A Delsarte–Yudin test of the axes through an eigenspace embedding of the point graph of a generalized hexagon of order (2, 8) as a ground state of exp(−4r²) on ℝP²⁵

N = 819 undirected axes in ℝ²⁶ act as classical particles. Two at an angle θ have the distance r = sin θ. The energy E sums exp(−4r²) over all 334971 pairs, and E₀ is its minimum. The candidate is the axes through the vertices of the point graph of a generalized hexagon of order (2, 8), which is distance-regular with intersection array {18, 16, 16; 1, 1, 9}, projected on the eigenspace −9 of its adjacency matrix and normalized.

Bounds are rounded outwards (lower ones down, upper ones up). Unlike other decimals, differences from a bound (also as percentages) use its printed value.

A vertex has 18, 288, 512 others at graph distances 1, 2, 3. The eigenvalue equation for the inner products t_i at distance i reads 18t₁ = −9, 1 + t₁ + 16t₂ = −9t₁, t₁ + t₂ + 16t₃ = −9t₂, so they are −1/2, 1/4, −1/8. Their squares sum to 63/2 over all vertices, which confirms the dimension 819/(63/2) = 26. For axes these inner products are squared.

With t = cos²θ, a pair has f(t) = exp(4t − 4). The zonal polynomials of ℝP²⁵ are P₁ = (26t − 1)/25, P₂ = (280t² − 56t + 1)/225, P₃ = (2176t³ − 960t² + 90t − 1)/1305, P₄ = (496128t⁴ − 365568t³ + 76160t² − 4480t + 35)/202275, P₅ = (578816t⁵ − 620160t⁴ + 217056t³ − 28560t² + 1190t − 7)/148335, … Decimals are calculated from unrounded values, and then rounded.
t | partners n | f | P₁ | P₂ | P₃ | P₄ | P₅
1/64 | 512 | 0.0194969 | −19/800 | 11/12800 | 41/296960 | −8.7857×10⁻⁵ | 3.6490×10⁻⁵
1/16 | 288 | 0.0235177 | 1/40 | −1/160 | 1/928 | −83/575360 | −1/1396736
1/4 | 18 | 0.0497871 | 11/50 | 1/50 | −1/290 | −11/22475 | 53/197780
So E/N = ½ Σ n f = 8.82584. The candidate's structure factors S_k = 1 + Σ n P_k are S₁ = 0, S₂ = 0, S₃ = 153/116, S₄ = 260253/287680, S₅ = 1.0233, so it's a 2-design. Any configuration's S_k are sums of squares, and for h = Σ c_k P_k,
2E/N = 819c₀ − h(1) + Σ n (f − h) + Σ_(k≥1) c_k S_k.
A bound needs h ≤ f and c₁, c₂, … ≥ 0.

Interpolating f at its own 1/64, 1/64, 1/16, 1/16, 1/4, 1/4 gives Newton coefficients 0.0194969, 0.0779876, 0.166198, 0.228608, 0.273252, 0.244981, and h = 0.0219084 + 0.110604 P₁ + 0.224958 P₂ + 0.256085 P₃ + 0.177845 P₄ + 0.062782 P₅. It proves E₀/N ≥ 8.5443, and misses the candidate by (c₃S₃ + c₄S₄ + c₅S₅)/2 ≈ 0.28.

In an ideal 2-design, the 818 partners would have Σt = 61/2, Σt² = 19/8. Radau quadrature puts them at 0 and the root of 244t − 19, that is at 0, 0.0779, with weights 426.32, 391.68. Let h touch f nearby. The divided differences of f at 0, 1/13, 1/13 are
order 0: 0.0183156, 0.0249144, 0.0249144
order 1: 0.0857844, 0.0996578
order 2: 0.180353
Newton's products expand as
t = 1/26 + (25/26) P₁
t(t − 1/13) = 11/9464 + (20/169) P₁ + (45/56) P₂
So h = 0.0218247 + 0.103829 P₁ + 0.144927 P₂. The slack f − h = t(t − 1/13)² f⁽³⁾(ξ)/6 is nonnegative, like every derivative of f. Hence E₀/N ≥ (819c₀ − h(1))/2 ≈ (819 × 0.0218247 − 0.27058)/2, and
8.8019 ≤ E₀/N ≤ 8.8259.

These bounds differ by 0.0240, which is 18% of the 0.135 saved over random positions. Of the slack, 14.6% comes from t = 1/64, 1.9% from t = 1/16 and 83.5% from t = 1/4.

Lower degrees give 8.69 (degree 1, contacts at 0.037).